Counting the levels of SH¹⁶⁺ under −8 at R = 1

An electron in ℝ³ has H = −½Δ − 16/r_A − 1/r_B in atomic units, with A and B fixed 1 apart. How many states, not counting spin, lie below E = −8?

Intervals for energies are rounded outwards (lower ends down, upper ends up). The percentage comes from the printed numbers.

The united atom, of charge 17, has n < 17/4 there, or 1 + 4 + 9 + 16 = 30 states. The classical phase space holds 24.8. None of this is a proof.

With ξ = r_A+r_B, η = r_B−r_A and axial angular momentum ±m, 2r_Ar_B(H + 8) splits into
X = −∂(ξ²−1)∂ + m²/(ξ²−1) + 4(ξ²−1) − 17ξ and Y = −∂(1−η²)∂ + m²/(1−η²) + 4(1−η²) − 15η.
Its positive prefactor keeps the number of negative directions, so each pair of eigenvalues with αᵢ + βⱼ < 0 is one level under −8, whose united-atom name has l = j+m and n = i+l+1. On Laguerre and Legendre series X and Y are diagonal plus squares. Dropping all squares gives αᵢ ≥ 4(2i+m+1) − m²/4 − 30.8125 and βⱼ ≥ l(l+1) − 15. Keeping the squares among the first N and L coefficients raises these floors, and setting the other coefficients to zero gives ceilings. That brackets the number of levels at each m:
N | L | m=0 | m=1 | m=2 | m=3 | m≥4 | states | time
0 | 0 | 0–25 | 0–19 | 0–10 | 0–6 | 0–2 | 0–99 | 2 ms
2 | 3 | 5–19 | 3–12 | 3–5 | 1 | 0 | 19–55 | 20 ms
3 | 5 | 9–13 | 6–7 | 3 | 1 | 0 | 29–35 | 20 ms
4 | 7 | 10–11 | 6 | 3 | 1 | 0 | 30–31 | 30 ms
5 | 9 | 10 | 6 | 3 | 1 | 0 | 30 | 30 ms

Here are the eigenvalues, each certified to a unit in its last place, and the last β with which each α has a negative sum. All of them grow with m, so the first empty m ends the list.
m = 0: α = −18.7, −12.7, −4.0, 7.4, 21.0, …; β = −8.9, 2.4, 10.9, 16.5, 23.4, …. −18.7 pairs up to 16.5 (1sσ to 4fσ); −12.7 pairs up to 10.9 (2sσ to 4dσ); −4.0 pairs up to 2.4 (3sσ, 4pσ); 7.4 pairs up to −8.9 (4sσ).
m = 1: α = −17.7, −9.5, 0.9, 13.5, …; β = −2.5, 7.7, 15.6, 23.3, …. −17.7 pairs up to 15.6 (2pπ to 4fπ); −9.5 pairs up to 7.7 (3pπ, 4dπ); 0.9 pairs up to −2.5 (4pπ).
m = 2: α = −16.2, −6.2, 5.6, …; β = 4.5, 14.2, 23.0, …. −16.2 pairs up to 14.2 (3dδ, 4fδ); −6.2 pairs up to 4.5 (4dδ).
m = 3: α = −14.3, −2.9, …; β = 12.4, 22.3, …. −14.3 pairs up to 12.4 (4fφ).
m = 4: α = −12.3, …; β = 21.5, …. No sum is negative.
That makes exactly 10 + 2×(6 + 3 + 1) = 30 states.

The last level in is 4sσ, in [−8.48, −8.47], and the first out is 5fσ, in [−6.07, −6.06]. Phase space was 17% too low.

At R = 2, X's last terms become 16(ξ²−1) − 34ξ, and Y's 16(1−η²) − 30η.
m = 0: α = −30.2, −18.1, −1.7, 17.9, 40.3, …; β = −19.6, −0.1, 16.1, 27.6, 33.4, …. −30.2 pairs up to 27.6 (1sσ to 4fσ); −18.1 pairs up to 16.1 (2sσ to 4dσ); −1.7 pairs up to −0.1 (3sσ, 4pσ); 17.9 pairs up to −19.6 (4sσ).
m = 1: α = −25.5, −10.9, 7.3, 28.3, …; β = −9.0, 9.0, 23.3, 33.1, …. −25.5 pairs up to 23.3 (2pπ to 4fπ); −10.9 pairs up to 9.0 (3pπ, 4dπ); 7.3 pairs up to −9.0 (4pπ).
m = 2: α = −20.5, −3.7, 16.1, …; β = 1.9, 18.4, 31.3, …. −20.5 pairs up to 18.4 (3dδ, 4fδ); −3.7 pairs up to 1.9 (4dδ).
m = 3: α = −15.2, 3.5, …; β = 13.2, 28.6, …. −15.2 pairs up to 13.2 (4fφ).
m = 4: α = −9.6, …; β = 25.1, …. No sum is negative.
That makes exactly 10 + 2×(6 + 3 + 1) = 30 states.

At R = 4, X's last terms become 64(ξ²−1) − 68ξ, and Y's 64(1−η²) − 60η.
m = 0: α = −55.6, −28.0, 4.0, 39.6, 78.4, …; β = −41.5, −5.9, 26.0, 53.4, 69.9, …. −55.6 pairs up to 53.4 (1sσ to 4fσ); −28.0 pairs up to 26.0 (2sσ to 4dσ); 4.0 pairs up to −5.9 (3sσ, 4pσ); 39.6 pairs up to −41.5 (4sσ).
m = 1: α = −43.0, −13.0, 20.9, 58.2, …; β = −22.8, 11.0, 40.9, 65.6, …. −43.0 pairs up to 40.9 (2pπ to 4fπ); −13.0 pairs up to 11.0 (3pπ, 4dπ); 20.9 pairs up to −22.8 (4pπ).
m = 2: α = −30.1, 2.0, 37.7, …; β = −3.9, 28.1, 55.7, …. −30.1 pairs up to 28.1 (3dδ, 4fδ); 2.0 pairs up to −3.9 (4dδ).
m = 3: α = −17.1, 17.0, …; β = 15.1, 45.3, …. −17.1 pairs up to 15.1 (4fφ).
m = 4: α = −3.9, …; β = 34.4, …. No sum is negative.
That makes exactly 10 + 2×(6 + 3 + 1) = 30 states.